Choosing N-representability conditions beyond P, Q and G: 7 electrons in 6 orbitals of NF⁺ at 1.18 Å

NF⁺, with its nuclei 1.18 Å apart along z. We keep 7 electrons in 6 localized ROHF/cc-pVDZ orbitals of the doublet, and freeze the other 8. Filled in the mean field: 1 = s(N), 2 = σ(N–F), 3 = px(F). Half filled: 4 = px(N). Empty: 5 = πy*(N–F), 6 = σ*(N–F).

H = Σ h_pq E_pq + ½ Σ (pq|rs)(E_pq E_rs − δ_qr E_ps), where E_pq = a_p†a_q + b_p†b_q, and a and b annihilate up and down electrons. Our bounds are for this finite model, defined by these rounded integrals, with h_pq = h_qp, (pq|rs) = (qp|rs) = (rs|pq) and all others zero. All energies are in millihartree.
h11 = −4450, h22 = −5969, h33 = −4737, h44 = −4315, h55 = −4332, h66 = −4281, h12 = −242, h16 = −215, h26 = 105, h34 = −27
(11|11) = 787, (11|22) = 504, (11|33) = 378, (11|44) = 685, (11|55) = 657, (11|66) = 580, (22|22) = 1011, (22|33) = 766, (22|44) = 607, (22|55) = 608, (22|66) = 827, (33|33) = 850, (33|44) = 490, (33|55) = 487, (33|66) = 656, (44|44) = 727, (44|55) = 635, (44|66) = 633, (55|55) = 678, (55|66) = 625, (66|66) = 768
(12|12) = 15, (13|13) = 10, (14|14) = 122, (15|15) = 115, (16|16) = 62, (23|23) = 73, (24|24) = 22, (25|25) = 21, (26|26) = 213, (34|34) = 92, (35|35) = 10, (36|36) = 33, (45|45) = 32, (46|46) = 40, (56|56) = 39
(11|12) = −10, (11|16) = −69, (11|26) = 127, (11|34) = 104, (22|12) = 16, (22|16) = 92, (22|26) = −104, (22|34) = −43, (33|12) = −4, (33|16) = 72, (33|26) = −174, (33|34) = −141, (44|12) = 18, (44|16) = 9, (44|26) = 98, (44|34) = 85, (55|12) = 15, (55|16) = 11, (55|26) = 74, (55|34) = 52, (66|12) = 9, (66|16) = 47, (66|26) = −25, (66|34) = −7
(12|16) = 22, (12|26) = 28, (12|34) = 13, (13|14) = 34, (13|23) = 5, (13|24) = 10, (13|36) = 8, (13|46) = 10, (14|23) = 27, (14|24) = 24, (14|36) = 11, (14|46) = 31, (15|25) = 20, (15|56) = 29, (16|26) = −23, (16|34) = −16, (23|24) = 5, (23|36) = −30, (23|46) = 34, (24|36) = 18, (24|46) = 22, (25|56) = 16, (26|34) = 108, (35|45) = 6, (36|46) = 2

How cheaply can we bound the energy E of the lowest doublet to within 3? The variational 2-RDM (two-electron reduced density matrix) lower bound, or bootstrap, is a semidefinite program. Its unknowns are the one- and two-body moments (expectation values), and it minimizes ⟨H⟩ under conditions that the true state meets. The moments that it finds, the minimizer, need not be those of any state. They can be taken real, and averaged over spin rotations and the changes of orbitals' signs that leave H unchanged. For an open shell, averaging over rotations makes the program smaller but the bound weaker. We start with the sum rules ⟨N⟩ = 7, ⟨E_pq N⟩ = 7⟨E_pq⟩ and ⟨S²⟩ = ¾, and with ⟨O†O⟩ ≥ 0 for every O that removes two electrons (the P condition), adds two (Q) or moves one (G). At each step we try further conditions, going on to larger ones, up to a limit, if none gains much. We shortlist them by their results, and from that list keep the cheapest that meets the target, or else the cheapest that gains at least nine tenths as much as the best.

For orbital 1, say, α1 = a1†a1, β1 = b1†b1, α1′ = 1 − α1, n1 = E11, m1 = 2 − n1, q1 = n1 − 1, S1 is its spin, and z1, s1 and d1 project on zero, single and double occupation. A configuration lists the number of electrons in each orbital. The upper bound comes from a truncated configuration-interaction (CI) trial state, here CISD (up to two electrons moved from 222010), at −22313.60. Its main configurations, with their weights rounded down, are 222010 93.1%, 221110 3.1%, 022210 1.1%, 211111 1.0%, 220210 0.56%, 202012 0.39%. We build several such states with the help of full CI, which is affordable here, and pick one with a small error. Full CI also guides the search, by showing how much is left to gain. Numbers are computed in floating point unless they are called proved. Proved bounds are rounded outwards. Unproved energies and gains can be off by 1 in their last digit, as we round them so that they add up. Working uses the printed numbers, an expectation value given without working uses the unrounded moments, and a 0 may be a small number rounded.

Step 1. P, Q and G give −22328.39, which leaves a gap of 14.79. We show a few of the moments, rounded, in units of 10⁻³. We mostly pick ones that differ a lot from the trial state's, or that a test below depends on.
moment | meaning | trial state | minimizer
n4 | electrons in px(N) | 80 | 188
q5 | excess electrons in πy*(N–F) | 0 | −79
s5 | πy*(N–F) singly occupied | 1000 | 919
q5n6 | excess electrons in πy*(N–F) times electrons in σ*(N–F) | 0 | 20
S4·S5 | spin correlation of px(N) and πy*(N–F) | 5 | 31
E61 | an electron from s(N) to σ*(N–F) | 34 | 32
E62² | a pair from σ(N–F) to σ*(N–F) | −121 | −153
Against the trial state, the minimizer changes the terms of H that move no electrons by +19.6. Among the others, it saves most on moving an electron from s(N) to σ*(N–F) (−7.7), then a pair from σ(N–F) to σ*(N–F) (−6.6), then an electron from px(F) to px(N) (−4.0).

Erdahl's T1 condition is ⟨O†O + OO†⟩ ≥ 0 for any sum O of products of three annihilators. The three-body terms cancel. T2 is like T1, but for products of a creator followed by two annihilators. The negative eigenvalues of the whole T1 matrix, over spin orbitals, add up to −236 in those units, with most weight on products of the orbitals 146 (15%), 145 (13%), 345 (10%) and 126 (6%). Those of T2 add up to −708, led by 3†35 (5%), 3†14 (4%), 1†35 (4%) and 1†34 (4%).

To find the numbered tests, we scan thousands of simple inequalities at the minimizer, and pick a few that it breaks, favouring short ones with a large estimated gain. For contrast, we sometimes add one that it meets.

(1) X = α5 + β5 − β3′ − β6 takes integer values, so X(X − 1) ≥ 0.
⟨½X(X − 1)⟩ = ⟨β3′ + β6 − β3′α5 − β3′β5 + β3′β6 + α5β5 − α5β6 − β5β6⟩ = 34 + 15 − 10 − 31 + 5 + 1 − 14 − 11 = −11, which is impossible. The trial state gives 3.2. Mixing in 11/14.2 ≈ 77% of the trial state would repair it, so alone it can close at most that much of the gap.

(2) X = n6 − q5 takes integer values, so X² ≥ X.
⟨X⟩ = ⟨n6 − q5⟩ = 31 − (−79) = 110
⟨X²⟩ = ⟨1 + n6 − s5 + 2 d6 − 2 q5n6⟩ = 1000 + 31 − 919 + 2(9) − 2(20) = 90
⟨½X(X − 1)⟩ = ½(90) − ½(110) = −10, which is impossible. The trial state gives 5.4. So alone it can close at most 10/15.4 ≈ 65% of the gap.

Three sets in braces give the orbitals for each of O's three factors. Doublet or quartet limits O to that spin. We can ask that a few orbitals have a positive reduced density matrix, with only the electron numbers and spins that the other orbitals can complete. Its higher moments are new unknowns, shared with any other condition on those orbitals.
A condition's cost is its number of Lagrange multipliers: one for an equation or inequality, and r(r + 1)/2 for each spin block with r rows, which makes 2034 for P, Q and G. Its least eigenvalue is that of its matrix at the current minimizer, in the moments' units, with a row for each distinct product of operators. Its gain is the rise in the bound when we add it and solve again. A density matrix has a row for each allowed state. Higher moments are chosen to make the least eigenvalue as large as possible, even where kept conditions share them.
To search for good orbitals for a type of condition, we estimate the gains of many choices, solve with up to three of the most promising, and list the best. Other candidates may just take the orbitals of a numbered test. In all we solve with 13 conditions, and list 8.
condition | cost | least eigenvalue | gain
(1) alone | 1 | – | 0.39
(2) alone | 1 | – | 0.22
density matrix of {5,6} | 15 | −2.6 | 0.23
(2) for every choice of orbitals | 30 | – | 0.22
density matrix of {3,5,6} | 104 | −0.64 | 0.47
quartet T1 | 210 | −5.1 | 1.22
T2 on {1,5,6}†{1,5}{5,6} | 276 | −13 | 1.42
quartet T2 on {1,2,5,6}†{1,4,6}{2,4,6} | 300 | −4.1 | 1.83
We keep quartet T2 on {1,2,5,6}†{1,4,6}{2,4,6}, and the gap falls to 12.96.

Step 2. The unit is now 10⁻⁴.
moment | meaning | trial state | minimizer
q5 | excess electrons in πy*(N–F) | 0 | −553
s5 | πy*(N–F) singly occupied | 10000 | 9433
S3·S5 | spin correlation of px(F) and πy*(N–F) | −60 | −377
S4·S5 | spin correlation of px(N) and πy*(N–F) | 49 | 283
E61 | an electron from s(N) to σ*(N–F) | 341 | 348

The negative eigenvalues of T1 add up to −1797, led by 145 (14%), 345 (12%), 146 (10%) and 344 (8%). Those of T2 add up to −5649, led by 3†35 (8%), 1†34 (6%), 3†15 (5%) and 1†35 (5%).

(3) This tests the spins and occupations of s(N), px(N) and πy*(N–F) with the T1 operators u = a1a4b5 and v = a1b4a5, writing (u,v) for ⟨u†v + vu†⟩.
(u,u) = ⟨α1α4β5 + α1′α4′β5′⟩ = ⟨α1′ − α1′α4 − α1′β5 + α4β5⟩ = 231 − 193 − 149 + 189 = 78
(v,v) = ⟨α1β4α5 + α1′β4′α5′⟩ = ⟨α1′ − α1′β4 − α1′α5 + β4α5⟩ = 231 − 190 − 134 + 189 = 96
(u,v) = ⟨−a4†b5†b4a5⟩ = 189
For O = u − v, (O,O) = 78 + 96 − 2(189) = −204, which is impossible. The trial state gives 196.

(4) W = 2 S3·S4 + S3·S5 vanishes unless px(F) has an unpaired electron. If only orbital 4 has one too, W ≥ −3/2, and if only 5 has, W ≥ −¾. If both have, W is ¾ in the quartet and −¾ ± ½√3 in the doublets. So, rounding down, W ≥ −(13/8) s3.
⟨(13/8) s3 + 2 S3·S4 + S3·S5⟩ = (13/8)(487) + 2(−309) + (−377) ≈ −204, which is impossible. The trial state gives 29.1.

(5) While px(F) holds one electron, the other orbitals have spin 0 or 1, to make ½ in all. Then S3·S = ½(S² + S3² − (S − S3)²) is ¾ or −¼. So S3·S ≥ −¼ s3.
⟨S3·S⟩ = ⟨¾ s3 + S1·S3 + S2·S3 + S3·S4 + S3·S5 + S3·S6⟩ = ¾(487) + (−25) + (−49) + (−309) + (−377) + 19 ≈ −376
⟨¼ s3 + S3·S⟩ = ¼(487) + (−376) ≈ −254, which is impossible. The trial state gives 62.

(6) Let T = S1 + S3 + S5, the spin of s(N), px(F) and πy*(N–F), and X = s5 − s1 − s3. If just 5 is singly occupied, X = 1 and a spin is left over, so T² ≥ ¾. Otherwise X ≤ 0. So T² ≥ ¾X.
⟨T² − ¾X⟩ = ⟨(3/2) s1 + (3/2) s3 + 2 S1·S3 + 2 S1·S5 + 2 S3·S5⟩ = (3/2)(61) + (3/2)(487) + 2(−25) + 2(23) + 2(−377) = 64, so it holds. The trial state gives 599.

Braces limit O to some orbitals.
We solve with 12 conditions, and list 9.
condition | cost | least eigenvalue | gain
(5) for every choice of orbitals | 6 | – | 0.56
(6) for every choice of orbitals | 60 | – | 0.00
T2 on {1,6}†{5}{1,5,6} | 65 | −118 | 1.12
density matrix of {3,4,5} | 104 | −7.5 | 1.01
density matrix of {1,5,6} | 104 | −12 | 1.95
density matrix of {1,4,5} | 104 | −7.0 | 0.57
(4) for every choice of orbitals | 120 | – | 0.33
quartet T1 | 210 | −20 | 0.36
T1 on {1,3,4,5} | 220 | −104 | 1.05
We keep the density matrix of {1,5,6}, and the gap falls to 11.01.

Step 3.
moment | meaning | trial state | minimizer
s5 | πy*(N–F) singly occupied | 10000 | 9295
n4q5 | electrons in px(N) times excess electrons in πy*(N–F) | 0 | −273
S4·S5 | spin correlation of px(N) and πy*(N–F) | 49 | 271
E43 | an electron from px(F) to px(N) | 2216 | 2189
E61 | an electron from s(N) to σ*(N–F) | 341 | 328

The negative eigenvalues of T1 add up to −1375, led by 145 (20%), 345 (18%), 344 (10%) and 346 (9%). Those of T2 add up to −4310, led by 1†34 (9%), 3†14 (5%), 3†34 (5%) and 6†45 (3%).

(7) This tests the spins and occupations of px(F), px(N) and πy*(N–F) with the T1 operators u = a3a4b5 and v = a3b4a5.
(u,u) = ⟨α3α4β5 + α3′α4′β5′⟩ = ⟨α3′ − α3′α4 − α3′β5 + α4β5⟩ = 346 − 344 − 171 + 182 = 13
(v,v) = ⟨α3β4α5 + α3′β4′α5′⟩ = ⟨α3′ − α3′β4 − α3′α5 + β4α5⟩ = 346 − 122 − 271 + 182 = 135
(u,v) = ⟨−a4†b5†b4a5⟩ = 181
For O = 4u − 3v, (O,O) = 16(13) + 9(135) − 24(181) = −2921, which is impossible. The trial state gives 2515.

T2′ extends T2 by letting each of its two squares add its own single annihilators, on any of the same orbitals, to O.
We solve with 28 conditions, and list 12. From a long list like this one we also drop some at random, but never the best of all.
condition | cost | least eigenvalue | gain
T1 on {4}{5}{1,3} | 13 | −129 | 0.83
T1 on {3,4,5} | 37 | −123 | 0.83
T2 on {1,6}†{5}{1,5,6} | 65 | 11 | 0.00
quartet T2 on {1,4}†{1,4,6}{3,4,6} | 78 | −48 | 0.48
density matrix of {3,4,5} | 104 | −9.0 | 1.07
density matrix of {1,2,6} | 104 | −1.7 | 1.64
T1 on {1,3,4,5} | 220 | −131 | 1.29
quartet T2 on {1,4,6}†{1,3,4,6}{2,3,4,6} | 465 | −53 | 1.07
T2′ on {1,2,6} | 606 | −12 | 0.58
density matrix of {1,2,5,6} | 846 | −0.93 | 2.95
T1 on {1,2,4,5,6} | 875 | −135 | 1.88
T2 on {1,2,5,6}†{3,4}{1,5,6} | 1476 | −79 | 1.59
The last addition has cut the gain of T2 on {1,6}†{5}{1,5,6} from 1.12 to 0.00. We keep the density matrix of {1,2,5,6}, and the gap falls to 8.06.

Step 4.
moment | meaning | trial state | minimizer
s5 | πy*(N–F) singly occupied | 10000 | 9335
m1m3 | holes in s(N) times holes in px(F) | 28 | 307
S4·S5 | spin correlation of px(N) and πy*(N–F) | 49 | 269
E43 | an electron from px(F) to px(N) | 2216 | 2221
E31² | a pair from s(N) to px(F) | 172 | 200
Against the trial state, the minimizer changes the terms of H that move no electrons by +15.7. Among the others, it saves most on moving an electron from px(F) to px(N) (−6.0), then a pair from σ(N–F) to σ*(N–F) (−3.2), then a pair from px(F) to px(N) (−3.1).

The negative eigenvalues of T1 add up to −1127, led by 145 (24%), 345 (22%), 344 (13%) and 346 (12%). Those of T2 add up to −3869, led by 1†34 (11%), 3†14 (7%), 3†34 (7%) and 3†15 (5%).

(8) An orbital that is empty or doubly occupied acts as a spin ½ (Anderson's pseudospin), which adding a pair flips. W = ¼[(n1 − 1)(n3 − 1) + (E13² + E31²)] is a product of the pseudospins of s(N) and px(F). It is ¼ or −¾ if neither is singly occupied, and otherwise 0. So W ≤ ¼(1 − s3).
⟨¼(1 − s3) − W⟩ = ⟨¼ m1 + ½ z3 − ¼ m1m3 − ½ E31²⟩ = ¼(389) + ½(109) − ¼(307) − ½(200) = −25, which is impossible. The trial state gives 10.6. So alone it can close at most 25/35.6 ≈ 70% of the gap.

We solve with 11 conditions, and list 7.
condition | cost | least eigenvalue | gain
(8) alone | 1 | – | 0.35
(8) for every choice of orbitals | 30 | – | 0.35
density matrix of {1,3,4} | 104 | −6.5 | 1.30
quartet T1 | 210 | −4.5 | 0.03
T2 on {1,4,6}†{3}{1,4,6} | 216 | −53 | 0.87
T1 on {1,2,4,5,6} | 875 | −132 | 0.89
T1 on {1,3,4,5,6} | 875 | −142 | 1.84
We keep T1 on {1,3,4,5,6}, and the gap falls to 6.22.

Step 5.
moment | meaning | trial state | minimizer
q5 | excess electrons in πy*(N–F) | 0 | −213
s5 | πy*(N–F) singly occupied | 10000 | 9728
m1m3 | holes in s(N) times holes in px(F) | 28 | 139
E43 | an electron from px(F) to px(N) | 2216 | 2220
E31² | a pair from s(N) to px(F) | 172 | 226

The negative eigenvalues of T1 add up to −169, led by 146 (28%), 346 (14%), 356 (10%) and 145 (8%). Those of T2 add up to −1418, led by 3†14 (10%), 1†34 (6%), 3†34 (6%) and 1†36 (5%).

(9) This tests the amplitude for moving a pair from s(N) to px(F) with the T2 operators u = b3†a1a4, v = b1†a3a4 and w = b5†a1a5.
(u,u) = ⟨α1β3′α4 + α1′β3α4′⟩ = ⟨α1′ − α1′β3′ − α1′α4 + β3′α4⟩ = 173 − 32 − 160 + 115 = 96
(v,v) = ⟨β1′α3α4 + β1α3′α4′⟩ = ⟨α3′ − β1′α3′ + β1′α4 − α3′α4⟩ = 337 − 32 + 149 − 330 = 124
(w,w) = ⟨α1α5β5′ + α1′α5′β5⟩ = ⟨α5 − α1′α5 + α1′β5 − α5β5⟩ = 4894 − 103 + 93 − 30 = 4854
(u,v) = ⟨−a3†b3†b1a1⟩ = −113
(u,w) = ⟨−a4†b5†b3a5⟩ = 282
(v,w) = 0
For O = 16u + 13v − w, (O,O) = 256(96) + 169(124) + 4854 + 416(−113) − 32(282) − 26(0) = −5646, which is impossible. The trial state gives 5833.

We solve with 18 conditions, and list 10.
condition | cost | least eigenvalue | gain
(9) with any coefficients | 6 | −13 | 0.05
density matrix of {1,3,4} | 104 | −2.0 | 0.23
quartet T1 | 210 | −5.3 | 0.01
density matrix of {2,3,4,6} | 846 | −0.43 | 1.22
density matrix of {1,3,4,5} | 846 | −1.4 | 0.95
T1 on {1,2,3,4,6} | 875 | −19 | 0.59
T2 on {1,2,3,4,6}†{2,6}{1,3,6} | 1865 | −17 | 0.32
all of T1 | 2695 | −19 | 0.84
T2′ on {1,2,3,4,6}†{1,2,3,4}{1,2,3,4} | 4560 | −37 | 0.99
T2 on {1,2,3,4,6}†{1,3,4,6}{1,2,3,4,6} | 8535 | −36 | 1.84
We keep T2 on {1,2,3,4,6}†{1,3,4,6}{1,2,3,4,6}, and the gap falls to 4.38.

Step 6.
moment | meaning | trial state | minimizer
n4 | electrons in px(N) | 798 | 1135
q5 | excess electrons in πy*(N–F) | 0 | −231
s5 | πy*(N–F) singly occupied | 10000 | 9742
E43 | an electron from px(F) to px(N) | 2216 | 2178
E62 | an electron from σ(N–F) to σ*(N–F) | −263 | −297

The negative eigenvalues of T1 add up to −22, led by 145 (43%), 266 (14%), 356 (12%) and 245 (7%). Those of T2 add up to −94, led by 3†34 (19%), 1†26 (9%), 3†14 (7%) and 1†16 (5%).

Three-positivity is ⟨O†O⟩ ≥ 0 for every O with terms of degree one and three, with the three-body moments as new unknowns.
We solve with 7 conditions, and list 5.
condition | cost | least eigenvalue | gain
density matrix of {1,2,3,6} | 846 | −0.07 | 0.29
all of T1 | 2695 | −6.8 | 0.11
quartet T2 | 4095 | −5.5 | 0.27
three-positivity on {1,2,3,6} | 5732 | −0.51 | 0.20
three-positivity on {1,2,3,4,6} | 21330 | −6.1 | 1.49
We keep three-positivity on {1,2,3,4,6}, and the gap falls to 2.89.

These six additions cost 31990, and meet the target. Leaving out each addition in turn would lose 0.00, 0.00, 0.73, 0.36, 0.00 and 1.49. So T2 on {1,2,3,4,6}†{1,3,4,6}{1,2,3,4,6}, the costliest that the target can spare, could now be dropped, which would save 8535 and leave a gap of 2.89. For comparison, P, Q and G would leave 8.84 with all of T1 at a cost of 2695, or 2.63 with all of T2′ at a cost of 30201.

For the member of the multiplet with Sz = S, which S₊ annihilates, instead of the average over rotations, P, Q and G alone would cost 5772 and leave an energy gap of 7.32.

For the conditions that we kept, the Lagrange multipliers write H as a constant plus terms with nonnegative expectation values (a sum-of-squares certificate, too long to print). Rounding them and the trial state, checking in exact arithmetic and rounding the result outwards proves −22316.50 ≤ E ≤ −22313.60.
Evaluating the certificate in the trial state shows where the remaining gap is, rounded so as to add up: 0.01 in P, 0.22 in Q, 0.45 in G, 0.20 in the density matrix of {1,2,5,6}, 0.32 in T1 on {1,3,4,5,6} and 1.69 in three-positivity on {1,2,3,4,6}. The other conditions have under 0.01 each. Full CI gives −22315.65, so 2.05 of the gap is the trial state's own error.